Rydberg blockade on a 7-site fragment of the face-centred cubic lattice, at detuning Δ = 1

Among 7 atoms, the blockaded pairs are 1–2, 1–4, 2–3, 2–4, 2–5, 2–6, 2–7, 3–7, 4–6, 4–7, 5–6, 6–7. No such pair may be doubly excited. In units of half the Rabi frequency, H = −Σ σˣᵢ − Δk on the allowed configurations, where k counts excited atoms and Δ = 1. Bound the lowest energy E₀.

Bounds, including those on Hψ/ψ, ⟨k⟩ and the cliques' levels, are rounded outwards (lower ones down, upper ones up). Widths come from the printed bounds.

Keeping the blockade only inside the cliques {1,4}, {2,3,7}, {5,6} enlarges the space, which can only lower the energy. Each clique is then a superatom whose drive grows as √size, with lowest level −(1 + √(1 + 4×3))/2 > −2.303 and −(1 + √(1 + 4×2))/2 = −2, so E₀ ≥ −2.303 − 2×2 = −6.303.

Off-diagonal elements are ≤ 0, so E₀ ≥ min Hψ/ψ for any ψ > 0 (Barta). The N(k) configurations with k excitations leave at most F(k) atoms free to be excited. Take ψ = 0.9ᵏ. Then Hψ/ψ (last column) is lowest for an excited set that leaves the most free:
k | N | such a set | its free atoms | F | −k/0.9 − k − 0.9F ≥
0 | 1 | {} | {1…7} | 7 | −6.3
1 | 7 | {1} | {3,5,6,7} | 4 | −5.72
2 | 9 | {1,3} | {5,6} | 2 | −6.03
3 | 4 | {1,3,5} | {} | 0 | −6.34
So this ψ gives E₀ ≥ −6.34. From above, ψ = 1.2ᵏ weights the rows by N×1.44ᵏ ≈ 1, 10.1, 18.7, 11.9. The unrounded weights give ⟨k⟩ ≥ 1.996, so E₀ ≤ −(1 + 2/1.2)⟨k⟩ ≤ −5.32.

Now let ψ be any function of k. Barta gives E₀ ≥ −6.04 if every ratio r(k) = ψ(k+1)/ψ(k) has F(k)r(k) ≤ 6.04 − k − k/r(k−1). Rounding each down:
  r(0) = 6.04/7 → 0.862
  r(1) = (6.04 − 1 − 1/0.862)/4 → 0.969
  r(2) = (6.04 − 2 − 2/0.969)/2 → 0.988
and finally 6.04 − 3 − 3/0.988 ≈ 0.0036 ≥ 0. This is a tridiagonal eigenproblem with squared off-diagonals (k+1)F(k) = 7, 8, 6. Rayleigh's upper bound replaces F(k) by its mean (k+1)N(k+1)/N(k), giving 7, 2²×9/7 ≈ 5.14, 3²×4/9 ≈ 4.00.

Or each excited atom brings its own factor:
atoms | neighbours | factor | true occupation ≈
1, 3, 5 | 1: {2,4} | 1.13 | 0.53
4, 6, 7 | 4: {1,2,6,7} | 0.8 | 0.13
2 | 2: {1,3…7} | 0.2 | 0.002
Of the 21 configurations, none is worse than the first of these three:
  {3,4,5} excited, none free: −3 − 2/1.13 − 1/0.8 ≥ −6.020
  {2} excited, none free: −1 − 1/0.2 ≥ −6.000
  none excited, all free: −3×1.13 − 0.2 − 3×0.8 ≥ −5.990
So E₀ ≥ −6.020, against −6.34 with one factor.

Barta's and Rayleigh's bounds, each optimized separately, with parameters counted after symmetry and widths relative to the 2.6103 that driving provably gains below −3:
  ψ(k), from the two tridiagonal eigenvalues (3 parameters): [−6.0378, −5.3678], 26%
  a factor per excited atom (3 parameters): [−6.0096, −5.5925], 16%
  × a function of k (5 parameters): [−5.7328, −5.5953], 5.3%
  × a factor per free atom (6 parameters): [−5.6375, −5.6100], 1.1%
  eigenvector (all 21 configurations): [−5.6104, −5.6103]

Elsewhere ψ(k) gives [−1.52, −1.43] at Δ = −4, [−4.34, −3.76] at Δ = 0, [−8.21, −7.59] at Δ = 2 and [−60.30, −60.19] at Δ = 20. For large Δ the ends approach −3Δ − 6/Δ and −3Δ − 4.00/Δ.